SU(4) electrons at fillings 1/5, 9/10 and 11/10 of the n = 1 Landau level, in an inversion layer

Electrons with four degenerate flavours on the infinite plane are confined to the n = 1 Landau level, with ν particles per flux quantum. Lengths are in magnetic lengths ℓ, and energies in e²/ℓ. The Coulomb law is averaged over a frozen Fang–Howard profile of density ∝ z² exp(−z/0.2). The pair potential v(r) has the transform v̂(k) = (2π/k)(8 + 1.8k + 0.12k²)/(8(1 + 0.2k)³). The level's form factor is F = 1 − (1/2)x, with x = k². We bound ε, the least interaction energy per particle less the uniform mean field, over all flavour states, in this projected model.

Bounds are rounded outwards: lower ones and their terms down, and upper ones (the trial states' energies) up. Gaps and percentages come from the printed numbers.

The guiding centres Rⱼ have a structure factor s = ⟨|Σⱼ exp(ik·Rⱼ)|²⟩/N ≥ 0, averaged over angles and without the mean density's peak. Write x = k² and [f] = ∫s f exp(−x/2) dx. A particle has on average aₘ = 2ν − 2(−1)ᵐ + [Lₘ] ≥ 0 partners of relative angular momentum m, with Laguerre's Lₘ(x). Swapping a pair's flavours gives −(−1)ᵐ, so the SU(4) generators' structure factor, also nonnegative, has moments [Lₘ]′ = 15/2 − (5/4)aₘ for even m and −15/2 + (3/4)aₘ for odd m. With U = (1 − (1/2)x)² v̂/(4π), ε = ε₀ + [U]/2, where ε₀ = −½∫U exp(−x/2) dx = −0.35620, rounded down. Since s ≥ 0, any W ≤ U has [W] ≤ [U], and any Y ≥ 0 has [Y] ≥ 0. A certificate is a W whose moment the constraints bound from below. Interval arithmetic proves each inequality for all x > 0.

ν = 1/5.
W = 0.1427L₀ + 0.0583L₁ + 0.0835L₂ + 0.0302L₃ + 0.0102L₄ + 0.0029L₅ = 0.3278 − 0.3712x + 0.2643x²/2 − 0.1x³/6 + 0.0247x⁴/24 − 0.0029x⁵/120 ≤ U

x | 0.5 | 1 | 1.5 | 2.5 | 4 | 5.7 | 9.5 | 13.8
U | 0.3120 | 0.0897 | 0.0172 | 0.0121 | 0.1376 | 0.3606 | 0.9917 | 1.808
W | 0.1732 | 0.0731 | 0.0171 | 0.0032 | 0.1295 | 0.3599 | 0.9510 | 1.801

So [W] = 0.29 − 0.6556ν + 0.1427a₀ + 0.0583a₁ + 0.0835a₂ + 0.0302a₃ + 0.0102a₄ + 0.0029a₅, and ε ≥ −0.35620 + 0.07944 = −0.27676.

ν = 9/10.
W = 0.0246075L₀ + 0.02482L₂ + 0.00028L₅ = 0.0497075 − 0.05104x + 0.02762x²/2 − 0.0028x³/6 + 0.0014x⁴/24 − 0.00028x⁵/120 ≤ U
Y = 0.00001L₀ ≥ 0

x | 0.5 | 1 | 2 | 2.2 | 4 | 8.8 | 16.7
U | 0.3120 | 0.0897 | 0 | 0.0021 | 0.1376 | 0.8668 | 2.390
W | 0.0276 | 0.0121 | −7×10⁻⁶ | 0.0005 | 0.0492 | 0.5787 | 2.382
Y | 0.00001 | 0.00001 | 0.00001 | 0.00001 | 0.00001 | 0.00001 | 0.00001

So [W] − [Y]′ = 0.09822 − 0.099415ν + 0.02462a₀ + 0.02482a₂ + 0.00028a₅, and ε ≥ −0.35620 + 0.00437 = −0.35183.

ν = 11/10. No short certificate was found that gains much.

Upper bounds come from Hartree–Fock states with full flavours and one partly filled. Uniform occupation f of a flavour gives its particles fε₀.

State | ν = 1/5 | ν = 9/10 | ν = 11/10
uniform occupation | −0.0712 | −0.3205 | −0.3270
stripes | −0.2243 (period 5.5) | −0.3361 (period 6.9) | −0.3398 (period 6.9)
triangular Wigner crystal | −0.2566 | −0.3400 (of holes) | −0.3429
triangular crystal of 2-particle bubbles | −0.2107 | −0.3294 (of holes) | −0.3343

Optimized lower bounds follow, first from the pair constraints up to a given m, and last with one group of them left out.

Constraints | ν = 1/5 | ν = 9/10 | ν = 11/10 | Time
s ≥ 0 alone | −0.3562 | −0.3562 | −0.3562 | –
m ≤ 1 | −0.3562 | −0.3562 | −0.3562 | 0.05 s
m ≤ 3 | −0.2870 | −0.3538 | −0.3562 | 0.06 s
m ≤ 5 | −0.2767 | −0.3518 | −0.3562 | 0.09 s
m ≤ 7 | −0.2751 | −0.3518 | −0.3562 | 0.1 s
m ≤ 11 | −0.2751 | −0.3518 | −0.3562 | 0.1 s
m ≤ 15 | −0.2749 | −0.3518 | −0.3562 | 0.2 s
m ≤ 19 | −0.2748 | −0.3518 | −0.3562 | 0.3 s
m ≤ 18 without aₘ ≥ 0 | −0.3562 | −0.3562 | −0.3562 | –
m ≤ 19 without the flavour channel | −0.2748 | −0.3518 | −0.3562 | –

With gaps relative to the best trial energy:
At ν = 1/5, −0.2748 ≤ ε ≤ −0.2566 (7.1%); at maximal polarization, the pair constraints of the one partly filled flavour give ε ≥ −0.2746.
At ν = 9/10, −0.3518 ≤ ε ≤ −0.3400 (3.5%); at maximal polarization, the pair constraints of the one partly filled flavour give ε ≥ −0.3407.
At ν = 11/10, −0.3562 ≤ ε ≤ −0.3429 (3.9%); at maximal polarization, the pair constraints of the one partly filled flavour give ε ≥ −0.3435.

The first amplitudes at the relaxations' optima are uncertified, and 0 means under 0.0005. They're left out for ν = 11/10.

m | 0 | 1 | 2 | 3 | 4 | 5 | 6 | 7
pseudopotential Vₘ | 0.533 | 0.399 | 0.389 | 0.304 | 0.259 | 0.230 | 0.208 | 0.192
ν = 1/5: aₘ with pair constraints | 0 | 0 | 0 | 0 | 0 | 0 | 0 | 0
in the best trial state | 0 | 0.01 | 0 | 0.17 | 0 | 0.71 | 0 | 1.38
ν = 9/10: aₘ with pair constraints | 0 | 3.54 | 0 | 2.24 | 3.18 | 0 | 1.21 | 5.82
in the best trial state | 0 | 3.56 | 0 | 3.56 | 0 | 3.56 | 0 | 3.56